Lower bounds from smaller clusters, for charges (+2, −1, +2, −3) of masses (5, 2, 1.5, 1) in a plane

Four point charges move in a continuous plane, with H = Σ pᵢ²/2mᵢ + Σᵢ<ⱼ qᵢqⱼ/rᵢⱼ and ħ = 1. Particles 1 to 4 have charges +2, −1, +2, −3 and masses 5, 2, 1.5, 1. E is the bottom of the spectrum, at zero total momentum. Labels such as 12 name groups of particles. Bound E by splitting H.

Bounds are rounded outwards (lower ones down, upper ones up). Gaps, and percentages of them, come from the printed numbers.

If H is split into pieces, E is at least the sum of their ground energies. An attraction −g/r with kinetic energy νk²/2, where the momentum k is conjugate to the separation, has the ground energy −2g²/ν. An isolated pair has ν = 1/mᵢ + 1/mⱼ:
attracting pairs | g | ν | energy alone
12 | 2 | 0.7 | −80/7
14 | 6 | 1.2 | −60
23 | 2 | 7/6 | −48/7
34 | 6 | 5/3 | −43.2

Drop the repulsions (13, 24) and divide each particle's kinetic energy equally among its attractions. Rounded down, the pairs get ν₁₂ = 0.35; ν₁₄ = 0.6; ν₂₃ = 7/12; ν₃₄ = 5/6, so E ≥ −2[4/0.35 + 36/0.6 + 4/(7/12) + 36/(5/6)] ≥ −242.98. Better, particle 1 gives 0.3 to 12 and 0.7 to 14; 2 gives 0.47 to 12 and 0.53 to 23; 3 gives 0.05 to 23 and 0.95 to 34; 4 gives 0.75 to 14 and 0.25 to 34. Then ν₁₂ = 0.295; ν₁₄ = 0.89; ν₂₃ = 0.2983; ν₃₄ = 0.8833, and E ≥ −2[4/0.295 + 36/0.89 + 4/0.2983 + 36/0.8833] ≥ −216.35.

At zero total momentum p₁ can be eliminated, and any combination Σcₙpₙ with cⱼ − cᵢ = 1 (and c₁ = 0) is conjugate to the separation of i and j. A semidefinite program picks
k₁₂ = p₂ + 0.248p₃ + 0.127p₄, ν₁₂ = 0.455
k₁₄ = 0.226p₂ + 0.446p₃ + p₄, ν₁₄ = 1.026
k₂₃ = −0.567p₂ + 0.433p₃ + 0.094p₄, ν₂₃ = 0.524
k₃₄ = −0.136p₂ − 0.646p₃ + 0.354p₄, ν₃₄ = 1.283
To three decimals, Σνk² is 0.7p₂² + 0.866p₃² + 1.199p₄² + 0.401p₂·p₃ + 0.4p₂·p₄ + 0.4p₃·p₄, and twice the kinetic energy is 0.7p₂² + 0.867p₃² + 1.2p₄² + 0.4p₂·p₃ + 0.4p₂·p₄ + 0.4p₃·p₄. Unrounded, the latter minus the former is positive semidefinite. So E ≥ −2[4/0.455 + 36/1.026 + 4/0.524 + 36/1.283] ≥ −159.15.

A triple can also keep part of a repulsion. Each takes a positive part of the kinetic form, which fixes its three ν (rounded here, with their shares of the isolated values; the rest of each is spent in triples that lack that pair). Its energy is at least inf (hφ)/φ for its Hamiltonian h and any φ > 0 (Barta). Here log φ is a polynomial of 255 terms in compactified distances, and Bernstein expansions verify the infimum. With optimized shares:
124: potential −2/r₁₂ − 1.56/r₁₄ + 1.89/r₂₄, with ν₁₂ = 0.4970 (71%), ν₁₄ = 0.2927 (24%), ν₂₄ = 0.3021 (20%). Its pair 14 alone would have −16.63, and the triple is above −18.288.
234: potential −2/r₂₃ − 0.84/r₃₄ + 1.11/r₂₄, with ν₂₃ = 0.8002 (69%), ν₃₄ = 0.2686 (16%), ν₂₄ = 0.1960 (13%). Its pair 23 alone would have −9.998, and the triple is above −10.472.
134: potential −4.44/r₁₄ − 5.16/r₃₄ + 4/r₁₃, with ν₁₄ = 0.9039 (75%), ν₃₄ = 1.3642 (82%), ν₁₃ = 0.4100 (47%). Its pair 14 alone would have −43.62, and the triple is above −54.780.
No attraction goes to 123. So E ≥ −18.288 − 10.472 − 54.780 ≥ −83.54.

From above, 200 correlated Gaussians give E ≤ −77.67, in ball arithmetic. Relative to that energy:
pieces | E ≥ | gap | seconds
pairs, equal shares | −242.98 | 213% | –
pairs, tuned shares | −216.35 | 179% | –
pairs, mixed momenta | −159.15 | 105% | 0.02
triples | −83.54 | 7.6% | 240
Thus −83.54 ≤ E ≤ −77.67, from the row for triples. Triples close 93% of the gap that pairs leave.

The rest is uncertified. The triples' own trial energies add up to −82.44, so up to about 19% of their gap comes from bounding them, and the rest from the splitting. With the repulsions dropped, the best triples would give about −152. In the Gaussian state the repulsion is 29.6 (13) and 15.3 (24), or 55% of the pairs' gap of 81.48. Each triple's mean in that state exceeds its bound. The last column is the loss, relative to |E|, of the best splitting without that triple and its copies.
triple | mean | excess, over all copies | loss without it
124 | −16.260 | 2.028 | 7.3%
234 | −8.486 | 1.986 | 5.0%
134 | −52.929 | 1.851 | 51%

The relaxations' optimal ⟨1/r⟩, beside the Gaussian state's:
pairs | coupling | pairs' optimum | triples' optimum | Gaussians
12 | −2 | 17.6 | 9.0 | 6.45
13 | +4 | dropped | 6.9 | 7.41
14 | −6 | 23.4 | 18 | 18.2
23 | −2 | 15.3 | 8.3 | 6.24
24 | +3 | dropped | 5.0 | 5.11
34 | −6 | 18.7 | 11 | 11.0